The spinless Salpeter equation for two quarks of mass 5 GeV in a string-breaking potential

In the continuum in three dimensions (ħ = c = 1, r in GeV⁻¹), H = 2√(p² + 25) + V(r), with V = −0.5/r + (1 − e^(−0.2r)). Bound the lowest level E for ℓ = 0, 1 and 2. Gaps are relative to the binding energy below 11.

Bounds are rounded outwards (lower ones down, upper ones up). Gaps and other percentages come from the printed numbers.

Two local substitutes for the root give lower bounds. One is Herbst's inequality, which in the sector ℓ is |p| ≥ C/r with C = 2Γ(ℓ/2 + 1)²/Γ(ℓ/2 + ½)². It's applied after √(p² + 25) ≥ s|p| + 5√(1 − s²) for any s in [0, 1]. The other uses that the square root is operator monotone: for any φ(r), 25 + p² ≥ M = 25 + φ′ + (2ℓ + 2)φ/r − φ², so H ≥ V + 2√M if M ≥ 0. From above, the root lies below each tangent (25 + p² + μ²)/(2μ), which gives a Schrödinger operator, and Ritz's method can take it exactly in momentum space. All bounds are proved in interval arithmetic. Brackets show the gap to the best bound on the other side.

For ℓ = 0, where the binding energy is about 1.16 (uncertified):
- With C = 2/π and s = 0.41, V + 0.82C/r ≥ 0.13, with its minimum at r ≈ 0.34, and the mass adds about 9.121, so E ≥ 9.25 (51%).
- φ = 0.5/r gives M = 0.25/r² + 25 and E ≥ 8.69 (99%), tightest at r ≈ 0.17.
- φ = 0.15/r + 1.6r/(0.1 + r) gives M = 0.1275/r² + 25 + 4.32/(0.1 + r) − 1.6r/(0.1 + r)² − 2.56r²/(0.1 + r)² and E ≥ 9.798 (3.5%), tightest at r ≈ 0.78.
- φ = 0.149/r + 1.77r/(0.1 + r) − 0.84r e^(−2r) gives M = 0.126799/r² + 25 + 4.78254/(0.1 + r) − 1.77r/(0.1 + r)² − 3.1329r²/(0.1 + r)² − 2.26968e^(−2r) + 1.68r e^(−2r) + 2.9736r²e^(−2r)/(0.1 + r) − 0.7056r²e^(−4r) and E ≥ 9.818 (1.8%), tightest at r ≈ 0.45 and 1.3.
- The best φ solves a Klein–Gordon problem: a validated node count shows 25 + p² ≥ max(9.8289 − V, 0)²/4, so E ≥ 9.8289 (0.81%).
- The nonrelativistic tangent μ = 5 adds 10 to the level of p²/5 + V, at most −0.12682, so E ≤ 9.8732 (3.8%).
- The tangent μ = 5.24 adds about 10.01099 to the level of p²/5.24 + V, at most −0.14817, so E ≤ 9.8629 (2.9%).
- The radial function e^(−1.7r) has ⟨V⟩ = −20191/29160 ≈ −0.69242 and ⟨p²⟩ = 2.89, so Jensen's inequality would put its kinetic term below 10.56220. Its momentum density, ∝ p²/(p² + 2.89)⁴, gives about 10.53359, so E ≤ 9.8412 (1.1%).
- Polynomials of 4, 6 and 8 terms times e^(−3r) give E ≤ 9.83961, 9.83854 and 9.83830 (1 s).
So 9.8289 ≤ E ≤ 9.83830, a gap of 0.81%. The last Ritz step gained 2.6% of that.

For ℓ = 1, where the binding energy is about 0.695 (uncertified):
- With C = π/2 and s = 0.25, V + 0.5C/r ≥ 0.4479, with its minimum at r ≈ 1.4, and the mass adds about 9.6825, so E ≥ 10.130 (25%).
- φ = 1.5/r gives M = 2.25/r² + 25 and E ≥ 10.104 (29%), tightest at r ≈ 1.2.
- φ = 0.17/r + 1.65r/(1 + r) gives M = 0.4811/r² + 25 + 7.689/(1 + r) − 1.65r/(1 + r)² − 2.7225r²/(1 + r)² and E ≥ 10.2985 (1.0%), tightest at r ≈ 0.49 and 2.0.
- φ = 0.22/r + 1.386r/(1 + r) + 0.4478r/√(25 + r²) gives M = 0.6116/r² + 25 + 6.32016/(1 + r) + 2.041968/√(25 + r²) − 1.386r/(1 + r)² − 1.920996r²/(1 + r)² − 1.2413016r²/((1 + r)√(25 + r²)) − 0.20052484r²/(25 + r²) − 0.4478r²/(25 + r²)^(3/2) and E ≥ 10.3031 (0.34%), tightest at r ≈ 0.77, 2.2 and ∞.
- The best φ gives E ≥ 10.305396 (0.013%).
- The nonrelativistic tangent μ = 5 adds 10 to the level of p²/5 + V, at most 0.3121057, so E ≤ 10.312106 (0.97%).
- The tangent μ = 5.14 adds about 10.0038132 to the level of p²/5.14 + V, at most 0.3044969, so E ≤ 10.308311 (0.42%).
- The radial function r e^(−1.2r) has ⟨V⟩ = 110731/3712930 ≈ 0.0298231 and ⟨p²⟩ = 1.44, so Jensen's inequality would put its kinetic term below 10.2839682. Its momentum density, ∝ p⁴/(p² + 1.44)⁶, gives about 10.2796151, so E ≤ 10.309439 (0.58%).
- Polynomials of 4, 6 and 8 terms times r e^(−2.5r) give E ≤ 10.3068342, 10.3054898 and 10.3054841 (1.1 s).
So 10.305396 ≤ E ≤ 10.3054841, a gap of 0.013%. The last Ritz step gained 6.5% of that.

For ℓ = 2, where the binding energy is about 0.495 (uncertified):
- With C = 8/π and s = 0.23, V + 0.46C/r ≥ 0.6606, with its minimum at r ≈ 2.3, and the mass adds about 9.7319, so E ≥ 10.392 (23%).
- φ = 2.5/r gives M = 6.25/r² + 25 and E ≥ 10.383 (25%), tightest at r ≈ 2.2.
- φ = 0.3/r + 0.621r e^(−0.2r) gives M = 1.41/r² + 25 + 3.9744e^(−0.2r) − 0.1242r e^(−0.2r) − 0.385641r²e^(−0.4r) and E ≥ 10.4997 (1.1%), tightest at r ≈ 1.3 and 3.0.
- φ = 0.4/r + 0.3r e^(−0.2r) + 1.395r/(5 + r) gives M = 1.84/r² + 25 + 1.86e^(−0.2r) − 0.06r e^(−0.2r) + 8.649/(5 + r) − 0.09r²e^(−0.4r) − 0.837r²e^(−0.2r)/(5 + r) − 1.395r/(5 + r)² − 1.946025r²/(5 + r)² and E ≥ 10.5032 (0.39%), tightest at r ≈ 1.8 and 3.6.
- The best φ gives E ≥ 10.505123 (0.0041%).
- The nonrelativistic tangent μ = 5 adds 10 to the level of p²/5 + V, at most 0.5097421, so E ≤ 10.509743 (0.93%).
- The tangent μ = 5.13 adds about 10.0032943 to the level of p²/5.13 + V, at most 0.5032978, so E ≤ 10.506593 (0.30%).
- The radial function r² e^(−1.1r) has ⟨V⟩ ≈ 0.2728155 and ⟨p²⟩ = 1.21, so Jensen's inequality would put its kinetic term below 10.2391406. Its momentum density, ∝ p⁶/(p² + 1.21)⁸, gives about 10.2371107, so E ≤ 10.509927 (0.97%).
- Polynomials of 4, 6 and 8 terms times r² e^(−2r) give E ≤ 10.50523780, 10.50514358 and 10.50514354 (1.2 s).
So 10.505123 ≤ E ≤ 10.50514354, a gap of 0.0041%. The last Ritz step gained 0.19% of that.

The step from ℓ = 0 to ℓ = 1 is therefore between 0.4670 and 0.4766 GeV.